Frustration among 13 commuting Pauli strings on six qubits

Each site has a spin ½ with Pauli matrices X, Y, Z, and a string is a product of these. Using the relations among its commuting terms, find the lowest eigenvalue E₀ of
  (a) H = 3Z₁Y₂Z₃ + Y₁Z₂Z₆ − 3Y₁X₃Z₅ − 2Z₁X₅X₆ + 2Z₂X₃Z₄ − Z₃X₄X₅ + 3Y₁Z₂Z₄Z₅ − 2X₁X₂Y₄Y₅ + 3X₁Z₂X₅Y₆ + 2Z₁Z₃X₄X₆ + Y₁X₃Z₄Z₆ + 3X₂X₃Y₄X₆ − Y₂Z₃X₅X₆
  (b) H = 3X₁Z₂Z₃ + 2Z₁X₂Z₆ − 4Z₁X₃X₅ − 5X₁Z₅Y₆ − 2Z₂Z₄Y₆ + 5Z₃Z₄Z₅ − 2X₄X₅Z₆ − 4Z₁X₂X₄X₅ − 4X₁Z₂Z₄Z₅ − 4Z₁Y₂Z₄X₆ + 3Z₁Y₃Z₄Y₅ − 5Y₁Y₃Y₄X₆ − 5X₁X₄Y₅X₆
  (c) H = −2X₁Z₂X₃ − 2Z₁Z₃X₅ − X₁Z₅Z₆ + Z₂Y₄Z₆ − X₃Y₄Z₅ − Z₄X₅X₆ + X₁Y₂Y₃Z₄ + X₁Z₂Y₄Z₅ − 2Z₁Y₂Y₄Y₆ + Y₁Y₃X₄Y₆ − 2Y₂Y₃Y₅Y₆ − 2X₂Z₃X₅X₆ − X₃X₄Y₅X₆
  (d) H = −Z₁Z₂X₃ − 2Y₁X₂X₆ + 2Z₁X₅Z₆ − X₂Z₃Z₄ + Z₂X₄Z₆ + 2Z₄Z₅X₆ − 2Z₁Y₂Y₃Z₄ − 2X₁Z₂Y₃Z₅ − 2X₁Y₂Y₄Y₅ − 2Y₁X₂Z₄Z₅ + 2Z₁Z₄Y₅Y₆ + 2X₂Y₃Y₄X₅ + 2Y₂Y₃Y₅Y₆

(a) Give each string the sign that H favours: g₁ = −Z₁Y₂Z₃, g₂ = −Y₁Z₂Z₆, g₃ = Y₁X₃Z₅, g₄ = Z₁X₅X₆, g₅ = −Z₂X₃Z₄, g₆ = Z₃X₄X₅, g₇ = −Y₁Z₂Z₄Z₅, g₈ = X₁X₂Y₄Y₅, g₉ = −X₁Z₂X₅Y₆, g₁₀ = −Z₁Z₃X₄X₆, g₁₁ = −Y₁X₃Z₄Z₆, g₁₂ = −X₂X₃Y₄X₆, g₁₃ = Y₂Z₃X₅X₆. With the projectors uₖ = (1 − gₖ)/2,
  H = −27 + 6u₁ + 2u₂ + 6u₃ + 4u₄ + 4u₅ + 2u₆ + 6u₇ + 4u₈ + 6u₉ + 4u₁₀ + 2u₁₁ + 6u₁₂ + 2u₁₃.

Where a product is −1, at least one factor is −1. Among the frustrated products are
  g₁g₄g₁₃ = (−Y₂Z₃X₅X₆)(Y₂Z₃X₅X₆) = −1, so u₁ + u₄ + u₁₃ ≥ 1
  g₂g₅g₁₁ = (Y₁X₃Z₄Z₆)(−Y₁X₃Z₄Z₆) = −1, so u₂ + u₅ + u₁₁ ≥ 1
  g₄g₆g₁₀ = (Z₁Z₃X₄X₆)(−Z₁Z₃X₄X₆) = −1, so u₄ + u₆ + u₁₀ ≥ 1
With weights 2, 2 and 2 they add up to 2u₁ + 2u₂ + 4u₄ + 2u₅ + 2u₆ + 2u₁₀ + 2u₁₁ + 2u₁₃ ≥ 6. No coefficient exceeds H's, so E₀ ≥ −27 + 6 = −21.

The strings g₁, g₂, g₃, g₄, g₅ and g₆ are independent, so some state has g₁ = g₃ = g₄ = g₅ = 1, g₂ = g₆ = −1. In it
  g₇ = g₃g₅ = 1
  g₈ = −g₁g₃g₅g₆ = 1
  g₉ = −g₂g₄ = 1
  g₁₀ = −g₄g₆ = 1
  g₁₁ = −g₂g₅ = 1
  g₁₂ = −g₁g₄g₅g₆ = 1
  g₁₃ = −g₁g₄ = −1
It pays for g₂, g₆ and g₁₃, and has energy −27 + 2 + 2 + 2 = −21. The bounds meet, so E₀ = −21.

(b) Let g₁ = −X₁Z₂Z₃, g₂ = −Z₁X₂Z₆, g₃ = Z₁X₃X₅, g₄ = X₁Z₅Y₆, g₅ = Z₂Z₄Y₆, g₆ = −Z₃Z₄Z₅, g₇ = X₄X₅Z₆, g₈ = Z₁X₂X₄X₅, g₉ = X₁Z₂Z₄Z₅, g₁₀ = Z₁Y₂Z₄X₆, g₁₁ = −Z₁Y₃Z₄Y₅, g₁₂ = Y₁Y₃Y₄X₆, g₁₃ = X₁X₄Y₅X₆. Then
  H = −48 + 6u₁ + 4u₂ + 8u₃ + 10u₄ + 4u₅ + 10u₆ + 4u₇ + 8u₈ + 8u₉ + 8u₁₀ + 6u₁₁ + 10u₁₂ + 10u₁₃.

Among the frustrated products are
  g₃g₆g₁₁ = (Z₁Y₃Z₄Y₅)(−Z₁Y₃Z₄Y₅) = −1, so u₃ + u₆ + u₁₁ ≥ 1
  g₄g₇g₁₃ = (−X₁X₄Y₅X₆)(X₁X₄Y₅X₆) = −1, so u₄ + u₇ + u₁₃ ≥ 1
  g₃g₆g₁₂g₁₃ = (Z₁Y₃Z₄Y₅)(Y₁Y₃Y₄X₆)(X₁X₄Y₅X₆) = (−X₁X₄Y₅X₆)(X₁X₄Y₅X₆) = −1, so u₃ + u₆ + u₁₂ + u₁₃ ≥ 1
With weights 6, 4 and 2 they add up to 8u₃ + 4u₄ + 8u₆ + 4u₇ + 6u₁₁ + 2u₁₂ + 6u₁₃ ≥ 12, so E₀ ≥ −48 + 12 = −36.

The strings g₁, g₂, g₃, g₄, g₅ and g₇ are independent, so some state has g₁ = g₂ = g₄ = g₅ = 1, g₃ = g₇ = −1. In it
  g₆ = g₁g₄g₅ = 1
  g₈ = −g₂g₇ = 1
  g₉ = g₄g₅ = 1
  g₁₀ = g₂g₅ = 1
  g₁₁ = −g₁g₃g₄g₅ = 1
  g₁₂ = g₁g₃g₅g₇ = 1
  g₁₃ = −g₄g₇ = 1
It pays for g₃ and g₇, and has energy −48 + 8 + 4 = −36. The bounds meet, so E₀ = −36.

(c) Let g₁ = X₁Z₂X₃, g₂ = Z₁Z₃X₅, g₃ = X₁Z₅Z₆, g₄ = −Z₂Y₄Z₆, g₅ = X₃Y₄Z₅, g₆ = Z₄X₅X₆, g₇ = −X₁Y₂Y₃Z₄, g₈ = −X₁Z₂Y₄Z₅, g₉ = Z₁Y₂Y₄Y₆, g₁₀ = −Y₁Y₃X₄Y₆, g₁₁ = Y₂Y₃Y₅Y₆, g₁₂ = X₂Z₃X₅X₆, g₁₃ = X₃X₄Y₅X₆. Then
  H = −18 + 4u₁ + 4u₂ + 2u₃ + 2u₄ + 2u₅ + 2u₆ + 2u₇ + 2u₈ + 4u₉ + 2u₁₀ + 4u₁₁ + 4u₁₂ + 2u₁₃.

Among the frustrated products are
  g₅g₆g₁₃ = (−X₃X₄Y₅X₆)(X₃X₄Y₅X₆) = −1, so u₅ + u₆ + u₁₃ ≥ 1
  g₇g₉g₁₀ = (Y₁Y₃X₄Y₆)(−Y₁Y₃X₄Y₆) = −1, so u₇ + u₉ + u₁₀ ≥ 1
  g₁g₃g₁₁g₁₂ = (Z₂X₃Z₅Z₆)(Y₂Y₃Y₅Y₆)(X₂Z₃X₅X₆) = (−X₂Z₃X₅X₆)(X₂Z₃X₅X₆) = −1, so u₁ + u₃ + u₁₁ + u₁₂ ≥ 1
  g₁g₂g₈g₉g₁₁ = (−Y₁Z₂Y₃X₅)(−X₁Z₂Y₄Z₅)(Z₁Y₂Y₄Y₆)(Y₂Y₃Y₅Y₆) = (−Z₁Y₃Y₄Y₅)(Z₁Y₂Y₄Y₆)(Y₂Y₃Y₅Y₆) = (−Y₂Y₃Y₅Y₆)(Y₂Y₃Y₅Y₆) = −1, so u₁ + u₂ + u₈ + u₉ + u₁₁ ≥ 1
With weights 2, 2, 2 and 2 they add up to 4u₁ + 2u₂ + 2u₃ + 2u₅ + 2u₆ + 2u₇ + 2u₈ + 4u₉ + 2u₁₀ + 4u₁₁ + 2u₁₂ + 2u₁₃ ≥ 8, so E₀ ≥ −18 + 8 = −10.

The strings g₁, g₂, g₃, g₄, g₆ and g₇ are independent, so some state has g₁ = g₂ = g₃ = g₄ = g₆ = 1, g₇ = −1. In it
  g₅ = −g₁g₃g₄ = −1
  g₈ = g₃g₄ = 1
  g₉ = −g₁g₂g₄g₆g₇ = 1
  g₁₀ = g₁g₂g₄g₆ = 1
  g₁₁ = g₃g₆g₇ = −1
  g₁₂ = −g₁g₆g₇ = 1
  g₁₃ = g₁g₃g₄g₆ = 1
It pays for g₅, g₇ and g₁₁, and has energy −18 + 2 + 2 + 4 = −10. The bounds meet, so E₀ = −10.

(d) Let g₁ = Z₁Z₂X₃, g₂ = Y₁X₂X₆, g₃ = −Z₁X₅Z₆, g₄ = X₂Z₃Z₄, g₅ = −Z₂X₄Z₆, g₆ = −Z₄Z₅X₆, g₇ = Z₁Y₂Y₃Z₄, g₈ = X₁Z₂Y₃Z₅, g₉ = X₁Y₂Y₄Y₅, g₁₀ = Y₁X₂Z₄Z₅, g₁₁ = −Z₁Z₄Y₅Y₆, g₁₂ = −X₂Y₃Y₄X₅, g₁₃ = −Y₂Y₃Y₅Y₆. Then
  H = −23 + 2u₁ + 4u₂ + 4u₃ + 2u₄ + 2u₅ + 4u₆ + 4u₇ + 4u₈ + 4u₉ + 4u₁₀ + 4u₁₁ + 4u₁₂ + 4u₁₃.

Among the frustrated products are
  g₂g₆g₁₀ = (−Y₁X₂Z₄Z₅)(Y₁X₂Z₄Z₅) = −1, so u₂ + u₆ + u₁₀ ≥ 1
  g₃g₆g₁₁ = (Z₁Z₄Y₅Y₆)(−Z₁Z₄Y₅Y₆) = −1, so u₃ + u₆ + u₁₁ ≥ 1
  g₇g₈g₁₀ = (−Y₁X₂Z₄Z₅)(Y₁X₂Z₄Z₅) = −1, so u₇ + u₈ + u₁₀ ≥ 1
  g₂g₃g₈g₁₃ = (−X₁X₂X₅Y₆)(X₁Z₂Y₃Z₅)(−Y₂Y₃Y₅Y₆) = (Y₂Y₃Y₅Y₆)(−Y₂Y₃Y₅Y₆) = −1, so u₂ + u₃ + u₈ + u₁₃ ≥ 1
  g₂g₅g₉g₁₁ = (Y₁Y₂X₄Y₆)(X₁Y₂Y₄Y₅)(−Z₁Z₄Y₅Y₆) = (Z₁Z₄Y₅Y₆)(−Z₁Z₄Y₅Y₆) = −1, so u₂ + u₅ + u₉ + u₁₁ ≥ 1
  g₂g₅g₇g₉g₁₃ = (Y₁Y₂X₄Y₆)(Z₁Y₂Y₃Z₄)(X₁Y₂Y₄Y₅)(−Y₂Y₃Y₅Y₆) = (X₁Y₃Y₄Y₆)(X₁Y₂Y₄Y₅)(−Y₂Y₃Y₅Y₆) = (Y₂Y₃Y₅Y₆)(−Y₂Y₃Y₅Y₆) = −1, so u₂ + u₅ + u₇ + u₉ + u₁₃ ≥ 1
With weights 1, 3, 3, 1, 1 and 1 they add up to 4u₂ + 4u₃ + 2u₅ + 4u₆ + 4u₇ + 4u₈ + 2u₉ + 4u₁₀ + 4u₁₁ + 2u₁₃ ≥ 10, so E₀ ≥ −23 + 10 = −13.

The strings g₁, g₂, g₃, g₄, g₅ and g₆ are independent, so some state has g₁ = g₂ = g₄ = g₆ = 1, g₃ = g₅ = −1. In it
  g₇ = g₁g₄ = 1
  g₈ = g₁g₂g₄g₆ = 1
  g₉ = g₂g₃g₅g₆ = 1
  g₁₀ = −g₂g₆ = −1
  g₁₁ = −g₃g₆ = 1
  g₁₂ = g₁g₃g₄g₅ = 1
  g₁₃ = −g₁g₃g₄g₆ = 1
It pays for g₃, g₅ and g₁₀, and has energy −23 + 4 + 2 + 4 = −13. The bounds meet, so E₀ = −13.